A particle in a convex triangle

The vertices are A(0, 0), B(3, 0) and C(1, 2). Bound the lowest eigenvalue λ of the continuum −∇² with hard walls.

Bounds are rounded outwards (lower ones down, upper ones up), and mean energies are rounded up. Gaps come from the printed bounds.

Each side has a linear function d that vanishes on it, and a point's distance from it is d/|∇d|.

side | function | length | value at (5/4, 3/4) | length/distance
AB | d₁ = y | 3 | 3/4 | 4
BC | d₂ = 3 − x − y | 2√2 | 1 | 4
CA | d₃ = 2x − y | √5 | 7/4 | 20/7

The area is S = 3, the perimeter P = 8.0645, and the last column adds up to Q = 10.857. As 3d₁ + 2d₂ + d₃ = 6, the inradius is R ≤ 6/(3 + 2√2 + √5) ≤ 0.7441. With j = 2.4048255… the first zero of J₀, the classical inequalities for convex regions give:

name | inequality | bound
Hersch | λ ≥ (π/2R)² | 4.456
Makai | λ ≥ (πP/4S)² | 4.457
Faber–Krahn | λ ≥ πj²/S | 6.056
Pólya–Szegő | λ ≤ j²Q/2S | 10.47
Pólya | λ ≤ (πP/2S)² | 17.84

Next, |∇ψ|² = (5/56)(∂xψ − 3∂yψ)² + (6/35)(2∂xψ + ∂yψ)² + (1/40)(3∂xψ − ∂yψ)². The longest chords in these directions are (2/3)×(1, −3) (between C and (5/3, 0)), 1×(2, 1) (between A and (2, 1)) and (6/7)×(3, −1) (between B and (3/7, 6/7)). On a chord t×v, the squared derivative along v costs at least π²/t², so λ ≥ π²(45/224 + 6/35 + 49/1440) ≥ 4.010.

Barta's bound is the infimum of −∇²φ/φ for a positive φ. With φ = d₁ d₂ d₃ that ratio is

2/(d₁d₂) + 2/(d₁d₃) + 2/(d₂d₃).

Exact Bernstein coefficients on 16 triangles show it to be at least 5.29. At (1.2, 0.8), where d = (0.8, 1, 1.6), it is 5.313. This bound is below Faber–Krahn's.

Crouzeix–Raviart elements prove λ₂ ≥ 16.4, so Temple's bound is mean − variance/(16.4 − mean). The trial states are d₁d₂d₃ times a polynomial. The mean energy and variance below belong to the polynomial that is best for Temple, and Rayleigh's upper bound has its own.

degree | terms | mean | variance | Temple | Rayleigh | gap/Rayleigh | time
0 | 1 | 8.556 | 36.99 | 3.840 | 8.556 | 55% | 4 ms
1 | 3 | 8.2831 | 25.1 | 5.190 | 8.277 | 37% | 4 ms
2 | 6 | 7.9341 | 1.64 | 7.740 | 7.854 | 1.5% | 5 ms
4 | 15 | 7.8365 | 0.132 | 7.8210 | 7.8233 | 0.029% | 9 ms
6 | 28 | 7.823046 | 0.00212 | 7.82279 | 7.82293 | 0.0018% | 20 ms
8 | 45 | 7.822926 | 0.00025 | 7.822896 | 7.822926 | 0.00038% | 40 ms

Lehmann–Goerisch with 286 quintic finite-element functions gives 7.82292492 ≤ λ ≤ 7.82292548.